Building a superpotential for the Lennard-Jones (6,4) potential, one function at a time

In the continuum in three dimensions, H = −∇² + V(r) (ħ = 1, mass ½), with V(r) = 150(2/r⁶ − 3/r⁴). Bound the lowest level E with ℓ = 0 and with ℓ = 1 by factorizing H. Errors are relative to the binding energy.

Bounds are rounded outwards (lower ones down, upper ones up). Errors come from the printed numbers, unless stated otherwise.

For ℓ = 0 and any φ(r), let A = d/dr − 1/r + φ. On reduced radial functions H = A†A + L, where L = V + φ′ + 2φ/r − φ², so E ≥ inf L (Barta), as A†A ≥ 0. If the solution of Au = 0 has a finite norm and energy, it gives the upper bound ⟨L⟩. Maximizing inf L is a convex problem. Of 29 candidate terms, each step adds the one that does best and can be rounded and proved in interval arithmetic, with near ties going to the shorter formula. A few of the others, picked by rank, are compared with it, using unrounded and uncertified optima. The tables give each step's bounds, L at a few radii, and the time to round and prove the lower bound. Errors are measured from the middle of the node count's interval.

1. Alone, r e^(−4r²) leaves an error of 29%. Using e^(−5r) instead would make it 1.1 times as large, and using r/√(25 + r²) instead would make it 1.1 times as large. With φ = −122r e^(−4r²), L = 300/r⁶ − 450/r⁴ − 366e^(−4r²) + 976r²e^(−4r²) − 14884r²e^(−8r²) ≥ −144, tightest at r ≈ 0.99.
2. Adding r/(25 + r²) removes 90% of the error. That gain would be about as large with r e^(−0.04r²), 92% with e^(−0.2r) and 82% with 1/r³. With φ = −293r e^(−4r²) + 108.4r/(25 + r²), L = 300/r⁶ − 450/r⁴ + 325.2/(25 + r²) − 11967.36r²/(25 + r²)² − 879e^(−4r²) + 2344r²e^(−4r²) + 63522.4r²e^(−4r²)/(25 + r²) − 85849r²e^(−8r²) ≥ −114.6, tightest at r ≈ 0.84 and 1.1.

A validated node count gives −111.21 < E < −111.20.
step | lower | error | upper | error | L(0.8) | L(0.96) | L(1) | L(1.1) | L(1.2) | time
1 | −144 | 29% | u ∉ L² | – | 9 | −142 | −144 | −133 | −113 | 20 ms
2 | −114.6 | 3.1% | ∞ | – | −110.9 | −111.4 | −112.4 | −114.5 | −111.4 | 60 ms

At step 2 the dual optimum (uncertified), the lowest-energy distribution that these terms can't rule out, puts probabilities 0.0819, 0.9126 and 0.0055 at r ≈ 0.8385, 1.102 and 5.118. Its ⟨r⟩ ≈ 1.10 and ⟨V⟩ ≈ −129 compare with the true 1.09 and −129.

For ℓ = 1, L = V + φ′ + 4φ/r − φ².

1. Alone, r/√(25 + r²) leaves an error of 32%. Using r/(25 + r²) instead would make it about the same, and using r e^(−0.04r²) instead would make it about the same. With φ = 11r/√(25 + r²), L = 300/r⁶ − 450/r⁴ + 55/√(25 + r²) − 121r²/(25 + r²) − 11r²/(25 + r²)^(3/2) ≥ −144, tightest at r ≈ 1.0.
2. Adding r e^(−4r²) removes 38% of the error. That gain would be 58% as large with e^(−5r). With φ = 11.4r/√(25 + r²) − 184r e^(−4r²), L = 300/r⁶ − 450/r⁴ + 57/√(25 + r²) − 129.96r²/(25 + r²) − 11.4r²/(25 + r²)^(3/2) − 920e^(−4r²) + 1472r²e^(−4r²) + 4195.2r²e^(−4r²)/√(25 + r²) − 33856r²e^(−8r²) ≥ −131, tightest at r ≈ 0.98 and ∞.
3. Adding r e^(−0.04r²) removes 87% of the error. That gain would be 99.6% as large with r/(25 + r²). The term r/√(25 + r²) drops out. With φ = −282r e^(−4r²) + 5.14r e^(−0.04r²), L = 300/r⁶ − 450/r⁴ + 25.7e^(−0.04r²) − 0.4112r²e^(−0.04r²) − 26.4196r²e^(−0.08r²) − 1410e^(−4r²) + 2256r²e^(−4r²) + 2898.96r²e^(−4.04r²) − 79524r²e^(−8r²) ≥ −112.2, tightest at r ≈ 0.84 and 1.1.

A validated node count gives −109.45 < E < −109.44.
step | lower | error | upper | error | L(0.8) | L(0.96) | L(1) | L(1.1) | L(1.2) | time
1 | −144 | 32% | ∞ | – | 54 | −140 | −144 | −133 | −113 | 30 ms
2 | −131 | 20% | ∞ | – | −33 | −130 | −130 | −121 | −106 | 70 ms
3 | −112.2 | 2.5% | u ∉ L² | – | −107.2 | −109.5 | −110.3 | −112.2 | −109.7 | 80 ms

At step 3 the dual optimum (uncertified), the lowest-energy distribution that these terms can't rule out, puts probabilities 0.0836, 0.9122 and 0.0042 at r ≈ 0.8397, 1.104 and 3.634. Its ⟨r⟩ ≈ 1.09 and ⟨V⟩ ≈ −129 compare with the true 1.09 and −129.